A strict-correlation bound on the ground state of four electrons hopping on 11 sites in a row

A finite lattice model has four spin-½ electrons, at most two per site. The sites are at A 0, B 1, C 2, D 3, E 4, F 5, G 6, H 7, J 8, K 9, L 10. The Coulomb pair energy 60/r is rounded to w = 60, 30, 20, 15, 12, 10, 9, 8, 7, 6 at distances r = 1, 2, 3, 4, 5, 6, 7, 8, 9, 10. A pair on one site has w = 120. A neutralizing background, −(4/11)Σ_j w_ij, gives the rounded site energies v = A −108, B −128, C −136, D −140, E −143, F −143, G −143, H −140, J −136, K −128, L −108. With n_i counting the particles on site i, the Hamiltonian is Ĥ = T + Σ v_i n_i + W, where W is the total repulsion and T hops with amplitude −t = −10 along the bonds AB, BC, CD, DE, EF, FG, GH, HJ, JK, KL. E₀ is its lowest eigenvalue.

Bounds are rounded outwards (lower ones down, upper ones up). Gaps come from the printed numbers.

The pair energies are
    A   B   C   D   E   F   G   H   J   K   L
A 120  60  30  20  15  12  10   9   8   7   6
B     120  60  30  20  15  12  10   9   8   7
C         120  60  30  20  15  12  10   9   8
D             120  60  30  20  15  12  10   9
E                 120  60  30  20  15  12  10
F                     120  60  30  20  15  12
G                         120  60  30  20  15
H                             120  60  30  20
J                                 120  60  30
K                                     120  60
L                                         120

Upper bounds. Without hopping, the best configuration (list of occupied sites) is BEGK, with repulsion 20 + 12 + 8 + 30 + 12 + 20 = 102 and site energy −542, so E₀ ≤ −440. A trial vector from diagonalizing 3025 states of least |S_z| gives E₀ ≤ −485.25, with ⟨n⟩ = A 0.17, B 0.63, C 0.22, D 0.37, E 0.52, F 0.18, G 0.52, H 0.37, J 0.22, K 0.63, L 0.17. Gaps are relative to the 45.25 that hopping gains.

Lower bounds. For any potential u, Ĥ = (T + Σ (v_i + u_i) n_i) + (W − Σ u_i n_i). The first part describes free fermions, and is at least the sum of its lowest filled levels, which are rounded down here. The second is classical, and is at least its minimum over the 880 configurations.
1. Take u = 0. The filled levels sum to −2·160.63 − 2·155.01 = −631.28. The classical minimum is 79, at ADHL. So E₀ ≥ −552.28 (gap 148%).
2. Take u = −v, which leaves bare hopping. The filled levels sum to −2·19.32 − 2·17.33 = −73.30. The classical minimum is 102 − 542 = −440, at BEGK. So E₀ ≥ −513.30 (gap 62%).
3. Take the mean field of the trial occupations, Σ_{j≠i} w_ij ⟨n_j⟩ + 60⟨n_i⟩, rounded and shifted: u = (0, 16, 31, 33, 34, 39, 34, 33, 31, 16, 0). The filled levels sum to −2·126.84 − 2·125.60 = −504.88. The classical minimum is 116 − 119 = −3, at BDFJ (tied with CFHK). So E₀ ≥ −507.88 (gap 50%).
4. Maximize over u, which is Kohn–Sham theory with the strictly correlated functional, and round: u = (0, 14, 27, 29, 31, 34, 31, 29, 27, 14, 0). The filled levels sum to −2·130.23 − 2·128.40 = −517.26. The classical minimum is 100 − 88 = 12, at ACFJ (tied with 10 others). So E₀ ≥ −505.26 (gap 44%).

Before u is rounded, mixtures of the free ground states and of the classical minima share one density, A 0.10, B 0.45, C 0.45, D 0.47, E 0.39, F 0.28, G 0.39, H 0.47, J 0.45, K 0.45, L 0.10 (uncertified). The determinant of the filled levels is itself a trial state, with energy at most −440.6. The gap of 20.01 has two sources: the trial vector lies 12.59 above step 4's sum of levels and 7.42 above its classical minimum. Eight of the vector's likeliest configurations are
configuration | repulsion W | Σu | W − Σu above its minimum | probability
BEGK | 20 + 12 + 8 + 30 + 12 + 20 = 102 | 90 | 0 | 0.104
BDGK | 30 + 12 + 8 + 20 + 10 + 20 = 100 | 88 | 0 | 0.084
BEHK | 20 + 10 + 8 + 20 + 12 + 30 = 100 | 88 | 0 | 0.084
BDHK | 30 + 10 + 8 + 15 + 10 + 30 = 103 | 86 | 5 | 0.042
BEGJ | 20 + 12 + 9 + 30 + 15 + 30 = 116 | 103 | 1 | 0.037
CEGK | 30 + 15 + 9 + 30 + 12 + 20 = 116 | 103 | 1 | 0.037
BDGJ | 30 + 12 + 9 + 20 + 12 + 30 = 113 | 101 | 0 | 0.034
CEHK | 30 + 12 + 9 + 20 + 12 + 30 = 113 | 101 | 0 | 0.034

Changing the hopping, with u optimized anew and each gap relative to that hopping's gain:
t | E₀ ≥, with u = 0 | E₀ ≥, best u | E₀ ≤ | gap
1 | −496.7 | −443.00 | −441.64 | 83%
3 | −507.2 | −455.24 | −448.68 | 76%
10 | −552.3 | −505.26 | −485.25 | 44%
30 | −692.9 | −651.38 | −613.45 | 22%
100 | −1201.3 | −1163.94 | −1110.16 | 8.0%